Critical couplings of the well erfc(r), from Birman–Schwinger traces

In the continuum in three dimensions, H = −∇² − g v(r) (ħ = 1, mass ½), with v(r) = erfc(r). Bound states with ℓ = 0 appear at couplings g₁ < g₂ < …. Bound the first two from the sums Tₙ = Σⱼ gⱼ⁻ⁿ, then repeat for ℓ = 1 and for ℓ = 2.

Bounds are rounded outwards (lower ones down, upper ones up). Percentages come from the printed numbers.

At zero energy the radial function is f, with f″ + 2f′/r = −g v f and f(0) = 1. It decays when the Jost function D(g) = f(∞) vanishes. Expanding f = Σ(−g)ⁿfₙ gives f₀ = 1 and fₙ₊₁(r) = ∫₀^r s v(s) [1 − s/r] fₙ(s) ds, and these nested integrals were enclosed with piecewise Taylor polynomials in 0.2 s. With D = Σ(−g)ⁿdₙ:

d₁ = ∫ r v dr ≈ 0.2500000
d₂ ≈ 0.01417253, d₃ ≈ 0.0003476718, d₄ ≈ 4.740632×10⁻⁶, d₅ ≈ 4.109782×10⁻⁸

Decimals are shown rounded, and later steps use unrounded values. D is the determinant Π(1 − g/gⱼ) of a positive kernel, so T₁ = d₁, T₂ = d₁T₁ − 2d₂, and so on by Newton's identities:

T₂ ≈ 0.062500000 − 0.028345057 ≈ 0.034154943
T₃ ≈ 0.0085387358 − 0.0035431321 + 0.0010430154 ≈ 0.0060386191
T₄ ≈ 0.0015096548 − 0.00048406190 + 0.000086917952 − 0.000018962528 ≈ 0.0010935483
T₅ ≈ 0.00019869961

Positivity means Tₙ^(−1/n) < g₁ < Tₙ₋₁/Tₙ. By Bonferroni's inequalities, the first zero of D cut off at order n is a lower bound for odd n and an upper one for even n. A validated node count gives 5.5001050 < g₁ < 5.5001051, and brackets give each printed bound's relative error, from the middle of that interval.

n | Tₙ^(−1/n) | Tₙ₋₁/Tₙ | zero at order n
1 | 3.99 (27%) | none | 3.99 (27%)
2 | 5.410 (1.6%) | 7.32 (33%) | 6.14 (12%)
3 | 5.4914 (0.16%) | 5.66 (2.9%) | 5.467 (0.60%)
4 | 5.4990 (0.020%) | 5.523 (0.42%) | 5.5018 (0.031%)
5 | 5.49997 (0.0025%) | 5.5036 (0.064%) | 5.500050 (0.0010%)

Four traces also define a 2×2 Ritz problem, (T₁ − gT₂)(T₃ − gT₄) = (T₂ − gT₃)², or g² − 75.84893g + 387.6078 = 0. Its roots G₁ ≈ 5.5106 and G₂ ≈ 70.338 give g₁ ≤ 5.511, 2.1 times closer than T₃/T₄, and g₂ ≤ 70.4. Taking G₂⁻⁴ ≈ 4.09×10⁻⁸ out of T₄ raises that trace's bound from 5.499085 to g₁ ≥ 5.499137, which removes 5.1% of its error. Taking G₁⁻² ≈ 0.032931 out of T₂ gives g₂ ≥ 28.5, which is 15% below the node count's g₂ ≈ 33.551.

For ℓ = 1, the kernel is [1 − (s/r)³]/3:
d₁ = ∫ r v dr/3 ≈ 0.08333333
d₂ ≈ 0.002546637, d₃ ≈ 0.00004075902, d₄ ≈ 4.018993×10⁻⁷
T₂ ≈ 0.006944444 − 0.005093274 ≈ 0.001851170
T₃ ≈ 0.00015426418 − 0.00021221976 + 0.00012227705 ≈ 0.00006432147
T₄ ≈ 5.360122×10⁻⁶ − 4.714259×10⁻⁶ + 3.396585×10⁻⁶ − 1.607597×10⁻⁶ ≈ 2.434851×10⁻⁶
Then g² − 226.5347g + 5224.086 = 0, so 25.31 ≤ g₁ ≤ 26.06 and, from T₂, 51.4 ≤ g₂ ≤ 201.

For ℓ = 2, the kernel is [1 − (s/r)⁵]/5:
d₁ = ∫ r v dr/5 ≈ 0.05000000
d₂ ≈ 0.001035292, d₃ ≈ 0.00001214312, d₄ ≈ 9.261914×10⁻⁸
T₂ ≈ 0.0025000000 − 0.0020705834 ≈ 0.0004294166
T₃ ≈ 0.000021470832 − 0.000051764584 + 0.000036429356 ≈ 6.135604×10⁻⁶
T₄ ≈ 3.0678021×10⁻⁷ − 4.4457148×10⁻⁷ + 6.0715593×10⁻⁷ − 3.7047657×10⁻⁷ ≈ 9.888809×10⁻⁸
Then g² − 479.3294g + 25397.99 = 0, so 56.39 ≤ g₁ ≤ 60.7 and, from T₃, 84 ≤ g₂ ≤ 419.

In these two cases node counts give g₁ ≈ 25.441 and 57.332, and g₂ ≈ 68.924 and 116.12, so g₂/g₁ goes from 6.10 to 2.71 and 2.03. Bargmann's 1/T₁ now falls short of g₁ by 53% and 65%, and T₂^(−1/2) by 8.6% and 16%. These intervals don't order the second ℓ = 0 level and the first ℓ = 2 level, which the node count puts at g ≈ 33.551 and 57.332.

Where the rounded working above lands on a short decimal, the bound is taken one unit further out, to allow for the digits not shown.